Bounds on the spin states of a tetrahedral d⁶ complex

The cluster has eight orbitals and 12 electrons, with model parameters in eV:
- ion A: orbitals xz, yz, xy, z² and x²−y² at ε = −18.2, with xz, yz and xy raised by 1; U = 5, J = 0.8
- ligand L: orbitals xz, yz and xy at ε = 0; no interaction
Each atom has Σ εᵢnᵢ + U Σ nᵢ↑nᵢ↓, plus Kanamori's (U − 5J/2)nᵢnⱼ − 2J Sᵢ·Sⱼ + J(c†ᵢ↑c†ᵢ↓cⱼ↓cⱼ↑ + h.c.) for each pair of its orbitals. The hopping −t Σσ (c†ᵢσ cⱼσ + h.c.) has t = 0.8 for A(xz)–L(xz), A(yz)–L(yz) and A(xy)–L(xy). Ligand orbitals are named after the d orbitals whose symmetry they share.

E(S) is this finite model's lowest energy with total spin S, measured from −61.6 eV, the rounded minimum without hopping. Which spin is lowest, and how much of the Hilbert space does a proof need?

Bounds are rounded outwards (lower ones down, upper ones up, after a tiny safety margin that can shift even round values). Unless stated otherwise, differences and percentages come from the printed numbers, and those marked ≤ are rounded up.

Write n(s) for an atom with n electrons and spin s. The atomic multiplets used below are
- A: 6(2) at −61.6; 6(1) at −59 and −55.4; 6(0) at −57.4, −56.128 and −53.8; 7(3/2) at −58.6 and −57.6; 7(1/2) at −56.2, −55.487 and −51.713; 8(1) at −52; 8(0) at −50.4
- L: 0 for any filling

Sort the states of spin S into classes by the multiplet on each atom. If a state's parts have lengths xₖ, then ⟨H⟩ ≥ Σ fₖxₖ² − 2Σ τₖₗxₖxₗ, where fₖ is class k's atomic energy and τₖₗ, for l < k, is the norm of the hopping between two classes. So this comparison matrix's lowest eigenvalue bounds E(S) from below. H also conserves the parity of the electron count in each of {A(xz), L(xz)}, {A(yz), L(yz)}, {A(xy), L(xy)}, A(z²) and A(x²−y²), so each parity sector can have its own matrix, and E(S) is at least the least of their bounds. Numerically a lowest state lies in (even, even, even, even, even) for S = 0, (odd, odd, even, even, even) for S = 1 and (odd, odd, odd, even, odd) for S = 2. There the matrix has 18 classes for S = 0, 17 classes for S = 1 and four classes for S = 2, of which the table lists the main ones.

class | A L | f | τ to earlier rows, S = 0 | τ to earlier rows, S = 1 | τ to earlier rows, S = 2 | x² at the bound, S = 2 | true weight
1 | 6(2) 6(0) | 0 | no such state | no such state | – | 0.901 | 0.901
2 | 6(1) 6(0) | 2.6 | no such state | – | no such state | – | –
3 | 7(3/2) 5(1/2) | 3 | no such state | 0.871 to 2 | no such state | – | –
4 | 7(3/2) 5(1/2) | 4 | no such state | no such state | 1.39 to 1 | 0.097 | 0.097
5 | 6(0) 6(0) | 4.2 | – | no such state | no such state | – | –
6 | 7(1/2) 5(1/2) | 5.4 | 1.31 to 5 | 0.974 to 2 | no such state | – | –
7 | 6(0) 6(0) | 5.472 | – | no such state | no such state | – | –
8 | 7(1/2) 5(1/2) | 6.113 | 0.843 to 5, 1.41 to 7 | 0.843 to 2 | no such state | – | –
9 | 6(1) 6(0) | 6.2 | no such state | 0.308 to 3, 0.344 to 6, 0.284 to 8 | no such state | – | –
10 | 6(0) 6(0) | 7.8 | 0.462 to 6, 0.284 to 8 | no such state | no such state | – | –
11 | 8(1) 4(0) | 9.6 | no such state | 1.31 to 3, 0.800 to 6, 0.606 to 8 | no such state | – | –
12 | 8(1) 4(1) | 9.6 | 1.20 to 6, 1.21 to 8 | 0.653 to 3, 0.980 to 6, 0.495 to 8 | no such state | – | –
13 | 7(1/2) 5(1/2) | 9.887 | 0.0358 to 5, 0.0857 to 7, 1.06 to 10, 0.672 to 12 | 0.0358 to 2, 1.06 to 9, 0.336 to 11, 0.274 to 12 | no such state | – | –
14 | 8(0) 4(0) | 11.2 | 1.33 to 6, 0.903 to 8, 0.501 to 13 | no such state | no such state | – | –
the rest | … | … | … | … | … | 0.002 | 0.002

With their entries unrounded, the whole matrices' lowest eigenvalues are at least 2.7861, 1.4123 and −0.4549. Next, keep all states below a cut in f. Alone they give an upper bound. Keeping their coupling to the rest, whose own block is replaced by floors from its comparison matrix, gives a lower bound. For S = 2 the cuts keep 2, 5, 35, 44 and 65 of 70 states. The last row is a verified diagonalization, and the others took 1.2 s in all.

method | E(0) | E(1) | E(2)
classes by charge alone | ≥ 2.875 | ≥ 0.971 | ≥ −0.578
classes by multiplet | ≥ 2.786 | ≥ 1.394 | ≥ −0.455
classes by multiplet and parity | ≥ 2.786 | ≥ 1.412 | ≥ −0.455
cut at 1 eV | ≥ 2.786 | ≥ 1.412 | [−0.455, 0.001]
cut at 3 eV | ≥ 2.786 | [1.412, 2.601] | [−0.455, 0.001]
cut at 6 eV | [2.786, 3.363] | [1.412, 1.740] | [−0.455, −0.433]
cut at 10 eV | [2.987, 3.090] | [1.471, 1.495] | [−0.455, −0.433]
cut at 16 eV | [3.001, 3.010] | [1.476, 1.481] | [−0.455, −0.454]
all states | [3.0029, 3.0030] | [1.4769, 1.4770] | [−0.4549, −0.4548]

For S = 2 the multiplet bound in the sector shown is tight to 10⁻⁶ eV before rounding. Finer classes needn't help: for S = 0, splitting the charge classes by multiplet lowers the bound. The ground state is a quintet, and the triplet is 1931.7 to 1931.9 meV higher. Given its upper bound, the rows down to classes by charge alone already exclude the other spins shown.

With every hopping scaled, the bound by multiplet and parity and a numerical eigenvector give these brackets.

factor | E(0) | E(1) | E(2) | width/|E(2)|
0.25 | [4.0910, 4.0935] | [2.47198, 2.47284] | [−0.02989, −0.02988] | ≤0.04%
0.5 | [3.790, 3.820] | [2.1950, 2.2033] | [−0.11828, −0.11827] | ≤0.01%
1.5 | [1.453, 1.997] | [0.390, 0.583] | [−0.96833, −0.96832] | ≤0.01%
2 | [−0.055, 0.877] | [−0.819, −0.435] | [−1.61602, −1.61601] | ≤0.01%